A one-dimensional cluster A₂B₂ with contact forces

The real line holds two bosons A of mass 1 and two bosons B of mass 2. H = Σpᵢ²/2mᵢ + Σgᵢⱼδ(xᵢ − xⱼ) over six pairs (ħ = 1), where g(AA) = −4, g(AB) = −4 and g(BB) = −3. Is A₂B₂ stable, and where is the bottom E of its spectrum?

Decimal bounds, including those on the margin of stability, are rounded outwards (lower ones down, upper ones up). Percentages come from the printed bounds.

A pair of reduced mass μ has the cusp exp(−κ|x|), with κ = −μg: κ(AA) = 4 × 1/2 = 2, κ(AB) = 4 × 2/3 = 8/3 and κ(BB) = 3 × 1 = 3. So A₂ is bound at −½ × 2 × 4 = −4, AB is bound at −½ × 8/3 × 4 = −16/3 and B₂ is bound at −½ × 3 × 3 = −9/2.

Hall–Post: the internal kinetic energy is the sum of the pairs' relative ones with weights (mᵢ + mⱼ)/6, and each weight divides that pair's energy. That gives E ≥ −4/(1/3) − 4 × (16/3)/(1/2) − (9/2)/(2/3) = −737/12 ≥ −61.4167.

Barta: E is at least the least Hψ/ψ of any positive ψ. The product ψ of the six cusps cancels every δ, and decays in each gap at the rate a = Σκ of the pairs spanning it. With vᵢ = −∂ᵢ ln ψ/mᵢ, the four orderings up to reflection have
ordering | a | v | Hψ/ψ = −Σ½mv² | probability
AABB | 22/3, 32/3, 25/3 | −22/3, −10/3, 7/6, 25/6 | −242/9 − 50/9 − 49/36 − 625/36 = −307/6 | 0.3254
ABAB | 22/3, 31/3, 25/3 | −22/3, −3/2, 2, 25/6 | −242/9 − 9/4 − 2 − 625/36 = −97/2 | 0.3359
ABBA | 22/3, 31/3, 22/3 | −22/3, −3/2, 3/2, 22/3 | −242/9 − 9/4 − 9/4 − 242/9 = −1049/18 | 0.1909
BAAB | 25/3, 31/3, 25/3 | −25/6, −2, 2, 25/6 | −625/36 − 2 − 2 − 625/36 = −697/18 | 0.1478
The least value, in ABBA, proves E ≥ −1049/18 ≥ −58.2778. The probabilities go as 1/Πa, halved for ABBA and BAAB with no separate mirror image, and averaging with their unrounded values gives E ≤ −49.7887.

The v need not be a gradient. Squaring ∂ᵢ + mᵢvᵢ proves E ≥ −max Σ½mv² whenever the separation speeds of two neighbours, before and after their exchange, add up to at least −2g: 8 for AA, 8 for AB and 6 for BB. The optimum rounds to this, with v reversed and negated in mirror images.
ordering | v | Σ½mv²
AABB | −7.27, −3.27, 1.13, 4.13 | 50.1067
ABAB | −7.05, −1.85, 1.75, 4.5 | 50.055
ABBA | −6.75, −1.5, 1.5, 6.75 | 50.0625
BAAB | −4.8, −2, 2, 4.8 | 50.08
In AABB, for instance, AA has 2 × 4 = 8, AB has 4.4 + 3.6 = 8 with ABAB and BB has 2 × 3 = 6. Hence E ≥ −50.1067.

For an upper bound, let the rate in a gap depend freely on the two groups that it separates: a = 7.1 for A–AB₂, 8.7 for B–A₂B, 10.6 for A₂–B₂ and 10.5 for AB–AB.
ordering | probability, rounded to sum to 1 | v | Σ½mv² | contacts Σga
AABB | 0.3289 | −7.1, −3.5, 0.95, 4.35 | 51.16 | −28.4 − 42.4 − 26.1 = −96.9
ABAB | 0.3321 | −7.1, −1.7, 1.8, 4.35 | 48.64 | −28.4 − 42 − 34.8 = −105.2
ABBA | 0.2035 | −7.1, −1.7, 1.7, 7.1 | 56.19 | −28.4 − 31.5 − 28.4 = −88.3
BAAB | 0.1355 | −4.35, −1.8, 1.8, 4.35 | 41.09 | −34.8 − 42 − 34.8 = −111.6
The unrounded entries give E ≤ −49.9196, and sums of 3, 8 and 24 such functions, with identical particles told apart and then symmetrized, give −49.9504, −49.9741 and −49.9788 (1.1 s).

Against E ≤ −49.9788, relative gaps are 23% for Hall–Post, 17% for Barta and 0.20% for the unrounded v, whose bound is −50.0770 (10 ms). Uncertified, the optimum's multipliers (and the trial state) give probability 0.334 (0.331) to AABB, 0.327 (0.331) to ABAB and 0.218 (0.209) to ABBA, the trial state's three likeliest orderings, while ⟨δ⟩ is 3.82 (3.78) for AA, 4.39 (4.37) for AB and 4.89 (4.96) for BB.

The same bound on the fragments gives thresholds of at least −20.4055 for A + AB₂, at least −19.5559 for B + A₂B, −32/3 for AB + AB and −17/2 for A₂ + B₂. So A₂B₂ is stable, by at least 29.5733, or about 59% of |E|.